Order of two Bloch levels at T in an orthorhombic lattice with space group P222

A particle in the infinite continuum has H = −∇² + V, with

V = −0.8 C₁ + 0.6 C₂ − 0.6 C₃ + 0.6 C₄
C₁ = cos y
C₂ = cos x cos y
C₃ = cos x cos z
C₄ = sin x sin y sin z

The coordinates are the phases bᵢ·r of the cell's reciprocal basis, so ∇² = ∂x² + 0.75∂y² + 1.25∂z², with energies in units of ħ²b₁²/2m. Reciprocal vectors G = (h, j, l) have integer entries, and |G|² = h² + 0.75j² + 1.25l².

At Bloch vector k = (0, 1/2, 1/2), sector A is odd under (x, y, z) → (−x, −y, z) and (−x, y, −z). Sector B is even under (−x, y, −z) and (x, −y, −z). Bound their lowest levels, E_A and E_B, and Δ = E_B − E_A.

Bounds are rounded outwards (lower ones down, upper ones up). Percentages and bounds on Δ come from the printed numbers.

Term by term V ≥ −(0.8×1 + 0.6×1 + 0.6×1 + 0.6×1) = −2.6, and subdividing the cell proves V ≥ v = −2.01.

Sector A has symmetrized waves of kinetic energy 0.5, 1.5, 1.5, …, of which 14 are needed.

function | kinetic energy t | mean square
f₁ = sin(y/2) sin(z/2) | 0.5 | 1/4
f₂ = cos x sin(y/2) sin(z/2) | 1.5 | 1/8
f₃ = sin x cos(y/2) cos(z/2) | 1.5 | 1/8
f₄ = sin(3y/2) sin(z/2) | 2 | 1/4
f₅ = cos x sin(3y/2) sin(z/2) | 3 | 1/8
f₆ = sin x cos(3y/2) cos(z/2) | 3 | 1/8
f₇ = cos x sin(y/2) sin(3z/2) | 4 | 1/8
f₈ = sin x cos(y/2) cos(3z/2) | 4 | 1/8
f₉ = sin(5y/2) sin(z/2) | 5 | 1/4
f₁₀ = cos x sin(3y/2) sin(3z/2) | 5.5 | 1/8
f₁₁ = sin x cos(3y/2) cos(3z/2) | 5.5 | 1/8
f₁₂ = cos x sin(5y/2) sin(z/2) | 6 | 1/8
f₁₃ = sin x cos(5y/2) cos(z/2) | 6 | 1/8
f₁₄ = sin x cos(5y/2) cos(3z/2) | 8.5 | 1/8

C₁f₁ = −(1/2) f₁ + (1/2) f₄
C₂f₁ = −(1/2) f₂ + (1/2) f₅
C₃f₁ = −(1/2) f₂ + (1/2) f₇
C₄f₁ = (1/4) f₃ − (1/4) f₆ − (1/4) f₈ + (1/4) f₁₁
Vf₁ = 0.4 f₁ + 0.15 f₃ − 0.4 f₄ + 0.3 f₅ − 0.15 f₆ − 0.3 f₇ − 0.15 f₈ + 0.15 f₁₁
C₁f₄ = (1/2) f₁ + (1/2) f₉
C₂f₄ = (1/2) f₂ + (1/2) f₁₂
C₃f₄ = −(1/2) f₅ + (1/2) f₁₀
C₄f₄ = (1/4) f₃ − (1/4) f₈ − (1/4) f₁₃ + (1/4) f₁₄
Vf₄ = −0.4 f₁ + 0.3 f₂ + 0.15 f₃ + 0.3 f₅ − 0.15 f₈ − 0.4 f₉ − 0.3 f₁₀ + 0.3 f₁₂ − 0.15 f₁₃ + 0.15 f₁₄

So f₁ has energy θ = 0.5 + 0.4 = 0.9, and squared couplings (after normalization) w₃ = 0.15²/2 = 0.01125, w₄ = 0.4² = 0.16, w₅ = 0.3²/2 = 0.045, w₆ = 0.15²/2 = 0.01125, w₇ = 0.3²/2 = 0.045, w₈ = 0.15²/2 = 0.01125 and w₁₁ = 0.15²/2 = 0.01125. Orthogonal to f₁ and f₄, H ≥ t + v ≥ 1.5 − 2.01 = −0.51. So E = −0.55 is a lower bound if the Schur complement of H − E on f₁ and f₄ is nonnegative. Each other function lowers that by at most the product of its couplings over t + v − E, which leaves 1/4 × [[a, b], [b, c]], with
a = 1.45 − 0.01125/0.04 − 0.05625/1.54 − 0.05625/2.54 − 0.01125/4.04 ≥ 1.107
c = 2.55 − 0.05625/0.04 − 0.045/1.54 − 0.01125/2.54 − 0.16/3.54 − 0.045/4.04 − 0.05625/4.54 − 0.01125/7.04 ≥ 1.039
|b| = |−0.4 − 0.01125/0.04 − 0.045/1.54 − 0.01125/2.54| ≤ 0.715
As a > 0 and ac ≥ b², E_A ≥ −0.55. From above, f₁ + u f₄ has energy (0.9 − 0.8 u + 2 u²)/(1 + u²), and u = 0.33 gives E_A ≤ 0.77.

Sector B starts at t = 0.5, 1.5, 1.5, …, of which 14 are needed.

function | t | mean square
g₁ = cos(y/2) cos(z/2) | 0.5 | 1/4
g₂ = cos x cos(y/2) cos(z/2) | 1.5 | 1/8
g₃ = sin x sin(y/2) sin(z/2) | 1.5 | 1/8
g₄ = cos(3y/2) cos(z/2) | 2 | 1/4
g₅ = cos x cos(3y/2) cos(z/2) | 3 | 1/8
g₆ = sin x sin(3y/2) sin(z/2) | 3 | 1/8
g₇ = cos x cos(y/2) cos(3z/2) | 4 | 1/8
g₈ = sin x sin(y/2) sin(3z/2) | 4 | 1/8
g₉ = cos(5y/2) cos(z/2) | 5 | 1/4
g₁₀ = cos x cos(3y/2) cos(3z/2) | 5.5 | 1/8
g₁₁ = sin x sin(3y/2) sin(3z/2) | 5.5 | 1/8
g₁₂ = cos x cos(5y/2) cos(z/2) | 6 | 1/8
g₁₃ = sin x sin(5y/2) sin(z/2) | 6 | 1/8
g₁₄ = sin x sin(5y/2) sin(3z/2) | 8.5 | 1/8

C₁g₁ = (1/2) g₁ + (1/2) g₄
C₂g₁ = (1/2) g₂ + (1/2) g₅
C₃g₁ = (1/2) g₂ + (1/2) g₇
C₄g₁ = (1/4) g₃ + (1/4) g₆ + (1/4) g₈ + (1/4) g₁₁
Vg₁ = −0.4 g₁ + 0.15 g₃ − 0.4 g₄ + 0.3 g₅ + 0.15 g₆ − 0.3 g₇ + 0.15 g₈ + 0.15 g₁₁
C₁g₄ = (1/2) g₁ + (1/2) g₉
C₂g₄ = (1/2) g₂ + (1/2) g₁₂
C₃g₄ = (1/2) g₅ + (1/2) g₁₀
C₄g₄ = −(1/4) g₃ − (1/4) g₈ + (1/4) g₁₃ + (1/4) g₁₄
Vg₄ = −0.4 g₁ + 0.3 g₂ − 0.15 g₃ − 0.3 g₅ − 0.15 g₈ − 0.4 g₉ − 0.3 g₁₀ + 0.3 g₁₂ + 0.15 g₁₃ + 0.15 g₁₄

Here θ = 0.5 − 0.4 = 0.1, and w₃ = 0.15²/2 = 0.01125, w₄ = 0.4² = 0.16, w₅ = 0.3²/2 = 0.045, w₆ = 0.15²/2 = 0.01125, w₇ = 0.3²/2 = 0.045, w₈ = 0.15²/2 = 0.01125 and w₁₁ = 0.15²/2 = 0.01125. Keeping g₁ and g₄, with E = −0.535 below 1.5 − 2.01:
a = 0.635 − 0.01125/0.025 − 0.05625/1.525 − 0.05625/2.525 − 0.01125/4.025 ≥ 0.123
c = 2.535 − 0.05625/0.025 − 0.045/1.525 − 0.01125/2.525 − 0.16/3.525 − 0.045/4.025 − 0.05625/4.525 − 0.01125/7.025 ≥ 0.1804
|b| = |−0.4 + 0.01125/0.025 + 0.045/1.525 + 0.01125/2.525| ≤ 0.084
As a > 0 and ac ≥ b², E_B ≥ −0.535. From above, g₁ + u g₄ has energy (0.1 − 0.8 u + 2 u²)/(1 + u²), and u = 0.2 gives E_B ≤ 0.020.

So far −1.305 ≤ Δ ≤ 0.57, which leaves the order open. Now let P project on a sector's n functions of least kinetic energy, listed above or not. Ritz's upper bound ignores the rest. Schur's lower bound keeps the couplings to them, but lowers V to −2.01 among them. Aronszajn's lowers W = V + 2.01 ≥ 0 to WP(PWP)⁻¹PW, and also bounds the second level, which Temple's inequality needs.

sector | n | Ritz (upper) | Schur | Aronszajn | Temple | (upper − best lower)/splitting | time
A | 1 | 0.90 | −0.53 | −0.52 | no bound | 210% | 5 ms
A | 3 | 0.86 | −0.21 | −0.12 | no bound | 145% | 4 ms
A | 7 | 0.683 | 0.620 | 0.624 | 0.333 | 8.7% | 5 ms
A | 19 | 0.6547 | 0.6522 | 0.6523 | 0.6215 | 0.36% | 6 ms
A | 43 | 0.652914 | 0.652861 | 0.652862 | 0.651530 | 0.0077% | 9 ms
A | 98 | 0.65287018 | 0.65287008 | 0.65287008 | 0.65286587 | 1.5×10⁻⁵% | 21 ms
B | 1 | 0.10 | −0.55 | −0.53 | no bound | 93% | 5 ms
B | 3 | 0.10 | −0.42 | −0.33 | −0.91 | 64% | 5 ms
B | 7 | −0.002 | −0.036 | −0.035 | −0.085 | 4.9% | 5 ms
B | 19 | −0.02208 | −0.02248 | −0.02247 | −0.02480 | 0.058% | 6 ms
B | 43 | −0.022370 | −0.022399 | −0.022399 | −0.022668 | 0.0043% | 9 ms
B | 98 | −0.02239470 | −0.02239474 | −0.02239474 | −0.02239528 | 5.9×10⁻⁶% | 21 ms

Hence −0.67526492 ≤ Δ ≤ −0.67526478, and B is lower. Among all the levels at this k (uncertified), E_A is band 4 and E_B is band 2.

First-order perturbation theory gives Δ = −0.8. Second order gives 0.9 − 0.01125/1 − 0.16/1.5 − 0.05625/2.5 − 0.05625/3.5 − 0.01125/5 ≈ 0.741 for A, which is provably too high, by about 13% of |Δ|. For B it gives 0.1 − 0.01125/1 − 0.16/1.5 − 0.05625/2.5 − 0.05625/3.5 − 0.01125/5 ≈ −0.059, which is provably too low, by about 5.4% of |Δ|.

Against E_B ≈ −0.0224, at n = 7 the Ritz value, −0.0027, is 0.0197 too high and the Schur bound, −0.0358, is 0.0134 too low. The omitted part of the state has mean kinetic energy 4.3 and mean potential −0.5 (uncertified), where the bound assumes −2.01. Giving every omitted function the least of their kinetic energies, 4, makes the Schur bound −0.0418, which multiplies its error by 1.4. Using the floor −2.6 instead makes the Schur bound −0.0476, which multiplies its error by 1.9.